Temple and Lehmann bounds for a two-Gaussian nucleon–nucleon potential in the s wave

In the continuum in three dimensions, H = −41.5∇² + V(r), in MeV and fm, with V(r) = 200e^(−1.5r²) − 180e^(−0.6r²). Bound the lowest level E with ℓ = 0, using N-term polynomials in r times r e^(−0.5r) or in r² times r e^(−0.15r²) as reduced radial functions. Errors are relative to the binding energy.

Bounds are rounded outwards (lower ones down, upper ones up). Errors and the gap come from the printed numbers.

Temple's bound, E ≥ ⟨H⟩ − σ²/(ρ − ⟨H⟩) with σ² = ⟨H²⟩ − ⟨H⟩², follows from (H − E)(H − ρ) ≥ 0. It needs a ρ above ⟨H⟩ and no higher than the rest of this sector's spectrum. Bargmann's limit on the number of levels, ∫ r max(−V, 0) dr/41.5 ≈ 2.022, doesn't exclude a second one, but a validated node count does, so ρ = 0. For reference, node counting gives −4.240 < E < −4.239. The tables give the N-term Ritz upper bound, that state's variance and Temple bound, and Lehmann's lower bound. Brackets give errors from the middle of the node count's interval.

For u = r e^(−0.5r), Hu/u = 41.5/r − 10.375 − 180e^(−0.6r²) + 200e^(−1.5r²). ⟨1/r⟩ = 1/2 = 0.5, ⟨e^(−0.6r²)⟩ ≈ 0.13177836 and ⟨e^(−1.5r²)⟩ ≈ 0.051527178, so ⟨H⟩ ≈ −3.03967. The square is 1722.25/r² − 861.125/r + 107.640625 − 14940e^(−0.6r²)/r + 3735e^(−0.6r²) + 32400e^(−1.2r²) + 16600e^(−1.5r²)/r − 4150e^(−1.5r²) − 72000e^(−2.1r²) + 40000e^(−3r²), so ⟨H²⟩ ≈ 861.13 − 430.56 + 107.64 − 2321.58 + 492.19 + 2128.79 + 1433.49 − 213.84 − 2532.50 + 921.78 ≈ 446.54 and σ² ≈ 437.30. Temple subtracts 437.30/3.0397 ≈ 143.9.
With u normalized and ru added, the matrices of 1, H and H² are S ≈ [[1, 3], [3, 12]], H ≈ [[−3.03967, −8.39753], [−8.39753, 12.1884]] and G ≈ [[446.543, −283.652], [−283.652, 1880.61]]. From the unrounded entries, Ritz's equation is λ² − 8.69917λ − 35.8557 ≈ 0. Lehmann's bound, the best Temple bound in the span, is the root below ρ of det(G − ρH − λ(H − ρS)), here λ² − 46.8336λ − 7058.98 ≈ 0.
N | Ritz | its σ² | its Temple bound | Lehmann
1 | −3.039 (28%) | 437 | −147 (3370%) | −147 (3370%)
2 | −3.05 (28%) | 492 | −165 (3790%) | −63.9 (1410%)
3 | −3.08 (27%) | 432 | −144 (3300%) | −57.3 (1250%)
4 | −3.438 (19%) | 215.1 | −66.1 (1460%) | −25.0 (490%)
6 | −4.00 (5.6%) | 107.3 | −30.9 (629%) | −21.8 (414%)
8 | −4.1246 (2.7%) | 249.0 | −64.5 (1420%) | −19.5 (360%)
At N = 8 (1.8 s), the Ritz state's innermost 1% of probability carries 82% of σ², and its outermost 1% carries under 1%.

For u = r e^(−0.15r²), Hu/u = 37.35 − 3.735r² − 180e^(−0.6r²) + 200e^(−1.5r²). ⟨r²⟩ = 5, ⟨e^(−0.6r²)⟩ = √3/9 ≈ 0.1924501 and ⟨e^(−1.5r²)⟩ = √6/36 ≈ 0.06804138, so ⟨H⟩ ≈ −2.35774. The square is 1395.0225 − 279.0045r² + 13.950225r⁴ − 13446e^(−0.6r²) + 1344.6r²e^(−0.6r²) + 32400e^(−1.2r²) + 14940e^(−1.5r²) − 1494r²e^(−1.5r²) − 72000e^(−2.1r²) + 40000e^(−3r²), so ⟨H²⟩ ≈ 1395.02 − 1395.02 + 581.26 − 2587.68 + 431.28 + 2897.94 + 1016.54 − 84.71 − 3181.98 + 1096.40 ≈ 169.05 and σ² ≈ 163.49. Temple subtracts 163.49/2.3577 ≈ 69.343.
Adding r²u gives S ≈ [[1, 5], [5, 41.6667]], H ≈ [[−2.35774, −15.2698], [−15.2698, 426]] and G ≈ [[169.051, 980.153], [980.153, 29681.6]]. From the unrounded entries, Ritz's equation is λ² − 28.8275λ − 74.2539 ≈ 0. Lehmann's is λ² + 25.8312λ − 3278.23 ≈ 0.
N | Ritz | its σ² | its Temple bound | Lehmann
1 | −2.35 (45%) | 163 | −71.8 (1590%) | −71.8 (1590%)
2 | −2.3794 (44%) | 165.89 | −72.1 (1600%) | −71.7 (1590%)
3 | −3.75 (12%) | 88.0 | −27.3 (544%) | −26.4 (523%)
4 | −3.84 (9.4%) | 84.9 | −26.0 (513%) | −24.9 (487%)
6 | −4.04 (4.7%) | 68.8 | −21.1 (398%) | −19.7 (365%)
8 | −4.12 (2.8%) | 51.0 | −16.5 (289%) | −15.2 (259%)
At N = 8 (90 ms), the Ritz state's innermost 1% of probability carries 32% of σ², and its outermost 1% carries 2%.

With ρ = 0, the tables give at best −15.2 ≤ E ≤ −4.1246, a gap of 261%.